A lower bound worked in full for the azide ion (N₃⁻) with N1–N2–N3 at 120°, (4e, 3o)

The model geometry is linear, with these bond lengths in Å: N1–N2, N2–N3 1.18. From there the angle N1–N2–N3 is set to 120°. H is the Coulomb Hamiltonian of 4 electrons in the 3 natural orbitals of a ¹A₁ CASSCF/def2-SVP solution, with 9 inner orbitals (5 a₁, 4 b₂) kept full.

Orbitals (C2v labels; main atomic weights):
1 (b₁): π(N–N); N2 2p 61%, N1/N3 2p 39%
2 (a₂): nonbonding π; N1/N3 2p 98%
3 (b₁): π*(N–N); N1/N3 2p 60%, N2 2p 38%

With E_pq = Σ_σ a†_pσ a_qσ, and leaving out the constant energy of the nuclei and inner orbitals, H = Σ h_pq E_pq + ½ Σ (pq|rs)(E_pq E_rs − δ_qr E_ps). The integrals below, rounded to whole millihartrees (mEh), define this finite model, whose lower bounds say nothing about the continuum. Those not related to them by permutation symmetry are zero.
h₁₁ = −1641, h₂₂ = −1229, h₃₃ = −1065, h₁₃ = −75
(11|11) = 526, (22|22) = 454, (33|33) = 488, (11|22) = 413, (11|33) = 479, (22|33) = 446
(12|12) = 96, (13|13) = 106, (23|23) = 147
(11|13) = 78, (12|23) = −111, (13|22) = −47, (13|33) = 16

Enclose its lowest singlet energy E by a trial state and a certificate short enough to check.

Energy bounds are rounded outwards (lower ones down, upper ones up), and floors on eigenvalues are rounded down. Gaps come from the printed energies.

The determinant Φ with occupations |220⟩ has E₀ = 2h₁₁ + 2h₂₂ + (11|11) + (22|22) + 4(11|22) − 2(12|12) = −3300. These orthogonal functions have its spin:
E₃₂²Φ/2, with coupling to Φ (23|23) = 147, lies −2h₂₂ + 2h₃₃ − (22|22) + (33|33) − 4(11|22) + 4(11|33) + 2(12|12) − 2(13|13) = 606 above it
E₃₁²Φ/2, with coupling to Φ (13|13) = 106, lies −2h₁₁ + 2h₃₃ − (11|11) + (33|33) − 4(11|22) + 4(22|33) + 2(12|12) − 2(23|23) = 1144 above it
On Φ and these, H − E₀ has the lower triangle [0; 147, 606; 106, 96, 1144]. The coefficients 1, −0.22, −0.07 give E ≤ −3300 − 41.6272/1.0533 ≤ −3339.52. Full CI, which is numerically exact, gives E ≤ −3339.532, so the correlation energy E₀ − E is 39.532 mEh.

On 4 electrons, H is a sum over pairs of K = (h + h′)/3 + v, where h and h′ act on the pair's two electrons and v is their repulsion. A singlet has on average 3 singlet and 3 triplet pairs. Each costs at least K's lowest eigenvalue for its spin (the D condition). The normalized pair 11 has 2×(−1641)/3 + 526 = −568.0, and 12 has (−1641 − 1229)/3 + 413 ± 96. Here are K's blocks, as rounded lower triangles, each with a floor on its eigenvalues that was proved by exact elimination.
Singlet 11, 13, 22, 33: [−568.0; 75.0, −317.0; 96.0, −157.0, −365.3; 106.0, −12.7, 147.0, −222.0] ≥ −661.8
Singlet 12, 23: [−447.7; −183.0, −171.7] ≥ −539.0
Triplet 12, 23: [−639.7; −39.0, −465.7] ≥ −648.1
Triplet 13: −529.0
So E ≥ −3×661.8 − 3×648.1 = −3929.7, a gap of 1493% of the correlation energy.

Holes give the Q condition. The full shell has the Fock elements F₁₁ = −1641 + 526 + 2×413 − 96 + 2×479 − 106 = 467, F₂₂ = −1229 + 454 + 2×413 − 96 + 2×446 − 147 = 700, F₃₃ = −1065 + 488 + 2×479 − 106 + 2×446 − 147 = 1020 and F₁₃ = 36, and the energy tr(h + F) = −1748. Its 2 holes have −F for h and the same repulsion, and form one singlet pair.
Singlet 11, 13, 22, 33: [−408.00; 59.40, −902.00; 96.00, −156.98, −946.00; 106.00, −28.28, 147.00, −1552.00] ≥ −1591.54
Singlet 12, 23: [−658.00; −194.00, −1127.00] ≥ −1196.85
So E ≥ −1748 − 1591.54 = −3339.54, which is exact but for rounding, since any state of one pair is allowed.